An organic radical with 27 nuclei, in a field

An electron spin 1/2 has H = 200 Sᶻ + Σ A S·I (model values, MHz) with 4 × ¹H (I = 1/2, A = 50), 2 × ¹⁹F (I = 1/2, A = 40), 9 × ¹⁹F (I = 1/2, A = 12), 2 × ¹H (I = 1/2, A = 5), 9 × ¹H (I = 1/2, A = −3) and 1 × ¹³C (I = 1/2, A = −60). Bound the lowest energy E at M = Sᶻ + Σ Iᶻ = −6, 0 and 4.

Bounds are rounded outwards (lower ones down, upper ones up), and the pieces' minima and the coefficients in Hψ/ψ are rounded down. Gains and percentages come from the printed bounds.

A star of bonds has no sign problem, so by Perron–Frobenius each group's total spin K is maximal in the lowest state, K = (2, 1, 9/2, 1, 9/2, 1/2). Give each a piece A S·K + βSᶻ − μm, with m = Sᶻ + Kᶻ. These sum to H − μM if Σβ = 200 + 5μ, and then E ≥ μM + the sum of their minima. Their lower Breit–Rabi levels are −A/4 − μm − ½√(A²(K+½)² + 2Aβm + β²), or AK/2 ± β/2 − μm in the stretched states m = ±(K+½). With μ = 0, β = (98, 78, 14, 10, 0, 0) gives E ≥ −112.412 − 66.578 − 38.847 − 8.431 − 6.750 − 15.000 = −248.018 at every M.

Barta's bound is E ≥ min Hψ/ψ for any ψ > 0, with the off-diagonal elements made negative. View a group as 2K qubits with n up, and take ψ = Π zⁿ. To the diagonal energy, flip-flops add −Σ|A|z(2K − n)/2 with the electron up, and −Σ|A|n/(2z) with it down.

M = −6. The basis state Sᶻ = −1/2, Kᶻ = (2, 1, −5/2, −1, −9/2, −1/2) gives E ≤ −(200 + 50×2 + 40×1 − 12×5/2 − 5×1 + 3×9/2 + 60×1/2)/2 = −174.25. With μ = −7 the minima are:
  A = 50, β = 49, at m = 3/2: −12.5 + 10.5 − ½√(125² + 7350 + 49²) ≥ −81.650
  A = 40, β = 50.4, at m = 1/2: −10 + 3.5 − ½√(60² + 2016 + 50.4²) ≥ −51.656
  A = 12, β = 95.6, at m = −3: −3 − 21 − ½√(60² − 6883.2 + 95.6²) ≥ −62.263
  A = 5, β = 0.8, at m = −3/2 (stretched): 2.5 − 0.4 − 10.5 ≥ −8.400
  A = −3, β = −18.1, at m = −5 (stretched): −6.75 + 9.05 − 35 ≥ −32.700
  A = −60, β = −12.7, at m = 0: 15 − ½√(60² + 12.7²) ≥ −15.665
So E ≥ −81.650 − 51.656 − 62.263 − 8.400 − 32.700 − 15.665 + 42 = −210.334. With z = (1.6, 1.6, 0.74, 0.21, 0.096, 0.95), Hψ/ψ is at least:
  electron up, Σn = 7: −272.556 + 65n₁ + 52n₂ + 10.44n₃ + 3.025n₄ − 1.356n₅ − 1.5n₆, least at (0, 0, 0, 0, 6, 1): −282.192
  electron down, Σn = 8: −22.25 − 40.625n₁ − 32.5n₂ − 14.109n₃ − 14.405n₄ − 14.125n₅ − 1.579n₆, least at (4, 2, 0, 2, 0, 0): −278.56
So E ≥ −282.192 by Barta. Diagonalizing 721 states certifies [−189.27, −189.26], with ⟨Kᶻ⟩ ≈ (1.75, 0.86, −2.24, −0.98, −4.49, −0.46).

M = 0. The basis state Sᶻ = −1/2, Kᶻ = (2, 1, 7/2, −1, −9/2, −1/2) gives E ≤ −(200 + 50×2 + 40×1 + 12×7/2 − 5×1 + 3×9/2 + 60×1/2)/2 = −210.25. With μ = −3.3 the minima are:
  A = 50, β = 72, at m = 3/2: −12.5 + 4.95 − ½√(125² + 10800 + 72²) ≥ −96.445
  A = 40, β = 62.9, at m = 1/2: −10 + 1.65 − ½√(60² + 2516 + 62.9²) ≥ −58.531
  A = 12, β = 54.6, at m = 3: −3 + 9.9 − ½√(60² + 3931.2 + 54.6²) ≥ −44.365
  A = 5, β = 12.9, at m = −1/2: −1.25 − 1.65 − ½√(7.5² − 64.5 + 12.9²) ≥ −9.189
  A = −3, β = −12.6, at m = −4: 0.75 − 13.2 − ½√(15² − 302.4 + 12.6²) ≥ −16.960
  A = −60, β = −6.3, at m = 0: 15 − ½√(60² + 6.3²) ≥ −15.165
So E ≥ −96.445 − 58.531 − 44.365 − 9.189 − 16.960 − 15.165 = −240.655. With z = (1.66, 1.66, 1.66, 1, 1, 1), Hψ/ψ is at least:
  electron up, Σn = 13: −348.29 + 66.5n₁ + 53.2n₂ + 15.96n₃ + 5n₄, least at (0, 0, 1, 2, 9, 1): −322.33
  electron down, Σn = 14: −22.25 − 40.061n₁ − 32.049n₂ − 9.615n₃ − 5n₄, least at (4, 2, 8, 0, 0, 0): −323.512
So E ≥ −323.512 by Barta. Diagonalizing 1518 states certifies [−220.940, −220.939], with ⟨Kᶻ⟩ ≈ (1.94, 0.97, 3.51, −0.98, −4.49, −0.48).

M = 4. The basis state Sᶻ = −1/2, Kᶻ = (2, 1, 9/2, 1, −7/2, −1/2) gives E ≤ −(200 + 50×2 + 40×1 + 12×9/2 + 5×1 + 3×7/2 + 60×1/2)/2 = −219.75. With μ = 0.4 the minima are:
  A = 50, β = 96, at m = 3/2: −12.5 − 0.6 − ½√(125² + 14400 + 96²) ≥ −112.147
  A = 40, β = 77, at m = 1/2: −10 − 0.2 − ½√(60² + 3080 + 77²) ≥ −66.345
  A = 12, β = 14, at m = 4: −3 − 1.6 − ½√(60² + 1344 + 14²) ≥ −40.447
  A = 5, β = 9, at m = 1/2: −1.25 − 0.2 − ½√(7.5² + 45 + 9²) ≥ −8.200
  A = −3, β = 5, at m = −3: 0.75 + 1.2 − ½√(15² + 90 + 5²) ≥ −7.270
  A = −60, β = 1, at m = −1 (stretched): −15 − 0.5 + 0.4 ≥ −15.100
So E ≥ −112.147 − 66.345 − 40.447 − 8.200 − 7.270 − 15.100 + 1.6 = −247.909. With z = (1.86, 1.86, 2.83, 8.2, 16.3, 1.05), Hψ/ψ is at least:
  electron up, Σn = 17: −683.52 + 71.5n₁ + 57.2n₂ + 22.98n₃ + 23n₄ + 22.95n₅ + 1.5n₆, least at (0, 0, 7, 0, 9, 1): −314.61
  electron down, Σn = 18: −22.25 − 38.441n₁ − 30.753n₂ − 8.121n₃ − 2.805n₄ + 1.407n₅ + 1.428n₆, least at (4, 2, 9, 2, 1, 0): −314.812
So E ≥ −314.812 by Barta. Diagonalizing 1078 states certifies [−228.8277, −228.8276], with ⟨Kᶻ⟩ ≈ (1.98, 0.99, 4.49, 1.00, −3.49, −0.49).

Each bound's distance from the upper end of E's enclosure, relative to that end's gain below the basis state. The last two bounds optimize a log ψ that is quadratic in the n's:
M | gain | pieces | Barta | quadratic, lower | quadratic, upper
−6 | 15.01 | 140% | 619% | −194.04 (32%) | −189.00 (1.7%)
0 | 10.689 | 184% | 960% | −224.18 (30%) | −220.902 (0.35%)
4 | 9.0776 | 210% | 947% | −232.25 (38%) | −228.8235 (0.045%)